The best order of 7 unequal ions in a linear harmonic trap

7 classical particles move on the x axis: 4 of kind A (charge q = 2, trap energy x²) and 3 of kind B (charge q = 3, trap energy 1.5x²). A pair at distance r adds qq′/r. Find the order in the ground state, and enclose its energy E₀.

Bounds, including the cost of other orders, are rounded outwards (lower ones down, upper ones up), and the closest rival's energy down and its slack up. Percentages come from the printed bounds.

Clusters first. Write each trap energy as kx²/2. The k total 17, so Lagrange's identity bounds the trap energy below by Σ_pairs kk′r²/34, and each pair can be minimized alone.
pair | number | energy | best r | minimum
AA | 6 | (2/17)r² + 4/r | 2.571 | 2.3335
AB | 12 | (3/17)r² + 6/r | 2.571 | 3.5002
BB | 3 | (9/34)r² + 9/r | 2.571 | 5.2503
So E₀ ≥ 71.75. The sum of a triple's three such pair energies has the minimum (certified as below) AAA 7.810 (×4), ABA 10.290 (×18), ABB 13.570 (×12), BBB 17.574 (×1). Each pair lies in 5 triples, and dividing the total by 5 gives E₀ ≥ 79.37. The 35 clusters of 4, divided by 10, give 85.24. The 21 clusters of 5, divided by 10, give 90.02.

In a fixed order each pair energy is convex in x′ − x, so it lies above its tangent at trial positions, a constant force qq′/r². The particles then decouple. With G the net force on one from the others, minimizing kx²/2 − Gx gives E ≥ E_trial − Σ (kx − G)²/(2k) for that whole order. Take AABBBAA at −3.16, −2.12, −1.09, 0, 1.09, 2.12, 3.16. For each later particle, a row gives the distance, the pair energy and the force on that particle.
A₁ | 1.04, 3.84615, 3.6982 | 2.07, 2.89855, 1.4003 | 3.16, 1.89873, 0.6009 | 4.25, 1.41176, 0.3322 | 5.28, 0.75758, 0.1435 | 6.32, 0.63291, 0.1001
A₂ | 1.03, 5.82524, 5.6556 | 2.12, 2.83019, 1.335 | 3.21, 1.86916, 0.5823 | 4.24, 0.9434, 0.2225 | 5.28, 0.75758, 0.1435
B₃ | 1.09, 8.25688, 7.5751 | 2.18, 4.12844, 1.8938 | 3.21, 1.86916, 0.5823 | 4.25, 1.41176, 0.3322
B₄ | 1.09, 8.25688, 7.5751 | 2.12, 2.83019, 1.335 | 3.16, 1.89873, 0.6009
B₅ | 1.03, 5.82524, 5.6556 | 2.07, 2.89855, 1.4003
A₆ | 1.04, 3.84615, 3.6982
particle | G | kx | slack
A₁ | −6.2752 | −6.32 | 0.00050
A₂ | −4.2407 | −4.24 | 1.2×10⁻⁷
B₃ | −3.3275 | −3.27 | 0.00055
B₄ | 0 | 0 | 0
B₅ | 3.3275 | 3.27 | 0.00055
A₆ | 4.2407 | 4.24 | 1.2×10⁻⁷
A₇ | 6.2752 | 6.32 | 0.00050
The rows' pair energies sum to 11.44568 + 12.22557 + 15.66624 + 12.9858 + 8.72379 + 3.84615, and the trap adds 32.52430. The minimum for AABBBAA is therefore in [97.4154, 97.4176].

trial for AABBBAA | lower | upper | gap/E₀
equal spacing 1.1 from −3.3, matched to the equilibrium | 96.79 | 97.61 | 0.84%
equilibrium rounded to 0.1 | 96.89 | 97.47 | 0.60%
equilibrium rounded to 0.01 | 97.4154 | 97.4176 | 0.0023%
equilibrium rounded to 0.001 | 97.417226 | 97.417284 | 6.0×10⁻⁵%
Measured from the final upper bound, the cluster bounds leave 26%, 19%, 13% and 7.6%.

The closest rival, AAABBBA, taken at −3.18, −2.16, −1.28, −0.32, 0.76, 1.9, 3.11, has the unbalanced forces −0.046, 0.015, 0.08, −0.076, −0.044, 0.143, −0.073, so it can't go below its energy less its slack, 97.618 − 0.009 = 97.609. Certifying all 19 orders (up to reflection) at their equilibria, in interval arithmetic, took 0.04 s. The table has the lowest 14 and the highest two.
rank | order | spacings | E, at least
1 | AABBBAA | 1.04, 1.03, 1.09, 1.09, 1.03, 1.04 | 97.417277
2 | AAABBBA | 1.02, 0.88, 0.96, 1.08, 1.14, 1.20 | 97.617
3 | AABBABA | 1.04, 1.03, 1.09, 0.95, 1.00, 1.19 | 97.632
4 | AABABBA | 1.03, 1.02, 0.95, 0.94, 1.14, 1.20 | 97.687
5 | ABABABA | 1.19, 0.99, 0.94, 0.94, 0.99, 1.19 | 97.851
6 | ABAABBA | 1.19, 0.98, 0.81, 0.93, 1.14, 1.20 | 97.935
7 | AAABBAB | 1.02, 0.88, 0.95, 1.07, 0.99, 1.11 | 98.072
8 | AABBAAB | 1.03, 1.02, 1.08, 0.94, 0.85, 1.10 | 98.119
9 | AABABAB | 1.03, 1.02, 0.94, 0.94, 0.99, 1.11 | 98.146
10 | AAABABB | 1.02, 0.88, 0.95, 0.94, 0.97, 1.27 | 98.249
11 | AAAABBB | 1.02, 0.87, 0.82, 0.93, 1.11, 1.27 | 98.295
12 | ABABAAB | 1.19, 0.99, 0.94, 0.94, 0.85, 1.10 | 98.341
13 | AABAABB | 1.03, 1.02, 0.94, 0.81, 0.96, 1.26 | 98.352
14 | ABAABAB | 1.19, 0.98, 0.81, 0.93, 0.99, 1.11 | 98.397
18 | BAAABAB | 1.09, 0.84, 0.80, 0.93, 0.98, 1.11 | 98.89
19 | BAAAABB | 1.09, 0.84, 0.80, 0.80, 0.96, 1.26 | 99.11
The first equilibrium's energy is at most 97.417278. So 97.417277 ≤ E₀ ≤ 97.417278, and the ground state is AABBBAA. Any inequivalent order costs at least 0.19 more, about 0.20% of E₀.